Does a stack of three dielectric layers reflect at every angle up to 90°?

An infinite stack of period 1 has thicknesses d = 0.8, 0.1 and 0.1 and permittivities ε = 5, 16 and 4. Let ν be the period over the vacuum wavelength, and λ = (2πν)². Light that has angle θ in vacuum obeys −(p u′)′ = λ w u, with p = 1 and w = ε − sin²θ for TE waves, or p = 1/ε and w = 1 − sin²θ/ε for TM waves. The first gap runs from ν₁ to ν₂. Is any frequency in it for both polarizations and all θ ≤ 90°?

Bounds are rounded outwards (lower ones down, upper ones up). Percentages come from the printed numbers.

As θ grows w falls, so by min–max every edge rises, and only ν₂ at 0° and ν₁ at 90° matter. At 0° the two polarizations have the same bands, so start there with TE. The edges are the two lowest antiperiodic eigenvalues λⱼ = 1/xⱼ, and by Hadamard's theorem the period's transfer matrix has (2 + tr T)/4 = Π(1 − λxⱼ). A layer with r = d/p, m = wd and φ² = λrm multiplies (u, pu′) by [[cos φ, r sin φ/φ], [−λm sin φ/φ, cos φ]]. The running product T is a power series with exact rational coefficients, shown here cut short and rounded:

through layer | r | m | T₁₁ | T₁₂ | T₂₁ | T₂₂
1 | 0.8 | 4 | 1 − 1.6λ + 0.42667λ² | 0.8 − 0.42667λ | −4λ + 2.1333λ² | 1 − 1.6λ + 0.42667λ²
2 | 0.1 | 1.6 | 1 − 2.08λ + 0.77973λ² | 0.9 − 0.65333λ | −5.6λ + 5.056λ² | 1 − 2.96λ + 1.2725λ²
3 | 0.1 | 0.4 | 1 − 2.66λ + 1.3307λ² | 1 − 0.968λ | −6λ + 6.0027λ² | 1 − 3.34λ + 1.5955λ²

The full, unrounded product has
(2 + tr T)/4 ≈ 1 − 1.5 λ + 0.7315667 λ² − 0.1409173 λ³ + 0.01445136 λ⁴ − 0.0009193505 λ⁵ + …

The xⱼ are the Green's operator's eigenvalues, all positive, and Newton's identities give its traces sₙ = Σ xⱼⁿ:
s₁ = Σr Σm/4 = 1×6/4 = 1.5
s₂ ≈ 1.5 s₁ − 0.7315667 × 2 ≈ 0.7868666
s₃ ≈ 1.5 s₂ − 0.7315667 s₁ + 0.1409173 × 3 ≈ 0.5057018
s₄ ≈ 1.5 s₃ − 0.7315667 s₂ + 0.1409173 s₁ − 0.01445136 × 4 ≈ 0.3364778
s₅ ≈ 1.5 s₄ − 0.7315667 s₃ + 0.1409173 s₂ − 0.01445136 s₁ + 0.0009193505 × 5 ≈ 0.2285649

Since x₁ ≤ s₁, ν₁ ≥ 0.129 (Lyapunov, Krein). The ratio sₙ/sₙ₋₁ bounds x₁ from below, being a weighted mean of the xⱼ. Likewise the roots of (s₃ − xs₂)(s₅ − xs₄) = (s₄ − xs₃)² are Ritz values, and bound x₁ and x₂ from below. From these s₂ to s₅, x² − 1.07352x + 0.262312 ≈ 0, so x₁ ≥ 0.69738 and x₂ ≥ 0.376. Each leaves less of s₅ for the other: x₁⁵ + x₂⁵ ≤ s₅, with x₂ ≤ x₁, gives x₁ ≤ 0.73944 and x₂ ≤ 0.577. The exact traces confirm all four. Without rounding, in terms of ν = 1/(2π√x), and ending at other traces, against a true gap of about 0.03630 (uncertified, from the roots of 2 + tr T):

last trace | ν₁ | ν₂ | share of the gap proved
1 | ≥ 0.129 | ≥ 0.183 | none
2 | [0.168, 0.220] | ≥ 0.200 | none
3 | [0.178, 0.199] | ≥ 0.201 | 5.51%
4 | [0.182, 0.195] | [0.204, 0.512] | 24.8%
5 | [0.1850, 0.1906] | [0.209, 0.260] | 50.7%
6 | [0.18701, 0.18791] | [0.2192, 0.2280] | 86.2%
7 | [0.187351, 0.187442] | [0.2229, 0.2243] | 97.7%
8 | [0.1873861, 0.1873948] | [0.22358, 0.22377] | 99.7%
9 | [0.1873894, 0.1873903] | [0.223676, 0.223702] | 99.96%

For TM at 90°:

through layer | r | m | T₁₁ | T₁₂ | T₂₁ | T₂₂
1 | 4 | 0.64 | 1 − 1.28λ + 0.27307λ² | 4 − 1.7067λ | −0.64λ + 0.27307λ² | 1 − 1.28λ + 0.27307λ²
2 | 1.6 | 0.09375 | 1 − 2.379λ + 0.83251λ² | 5.6 − 4.0947λ | −0.73375λ + 0.44341λ² | 1 − 1.73λ + 0.53938λ²
3 | 0.4 | 0.075 | 1 − 2.6875λ + 1.0471λ² | 6 − 4.8727λ | −0.80875λ + 0.63322λ² | 1 − 2.165λ + 0.87457λ²

The full, unrounded product has
(2 + tr T)/4 ≈ 1 − 1.213125 λ + 0.4804079 λ² − 0.07536944 λ³ + 0.006307113 λ⁴ − 0.0003277605 λ⁵ + …

s₁ = Σr Σm/4 = 6×0.80875/4 = 1.213125
s₂ ≈ 1.213125 s₁ − 0.4804079 × 2 ≈ 0.5108565
s₃ ≈ 1.213125 s₂ − 0.4804079 s₁ + 0.07536944 × 3 ≈ 0.2630463
s₄ ≈ 1.213125 s₃ − 0.4804079 s₂ + 0.07536944 s₁ − 0.006307113 × 4 ≈ 0.1398926
s₅ ≈ 1.213125 s₄ − 0.4804079 s₃ + 0.07536944 s₂ − 0.006307113 s₁ + 0.0003277605 × 5 ≈ 0.07582814

From these s₂ to s₅, x² − 0.853580x + 0.165679 ≈ 0, so x₁ ≥ 0.55512 and x₂ ≥ 0.298. Then x₁ ≤ 0.59325 and x₂ ≤ 0.471. The exact traces confirm all four. Without rounding, in terms of ν = 1/(2π√x), and ending at other traces, against a true gap of about 0.037477:

last trace | ν₁ | ν₂ | share of the gap proved
1 | ≥ 0.144 | ≥ 0.204 | none
2 | [0.188, 0.246] | ≥ 0.223 | none
3 | [0.198, 0.222] | ≥ 0.224 | 5.34%
4 | [0.203, 0.218] | [0.227, 0.589] | 24.0%
5 | [0.2066, 0.2137] | [0.231, 0.292] | 46.2%
6 | [0.2091, 0.2104] | [0.242, 0.253] | 84.3%
7 | [0.20960, 0.20973] | [0.2462, 0.2478] | 97.3%
8 | [0.209649, 0.209662] | [0.24701, 0.24722] | 99.7%
9 | [0.2096544, 0.2096556] | [0.247116, 0.247144] | 99.96%

So ν₁ at 90° lies in [0.2096544, 0.2096556] for TM, and nine traces likewise put it in [0.20180, 0.20181] for TE, against [0.223676, 0.223702] for ν₂ at 0°. Hence 0.2096556 < ν < 0.223676 is in the gap throughout, which is 39% of the gap proved at 0°.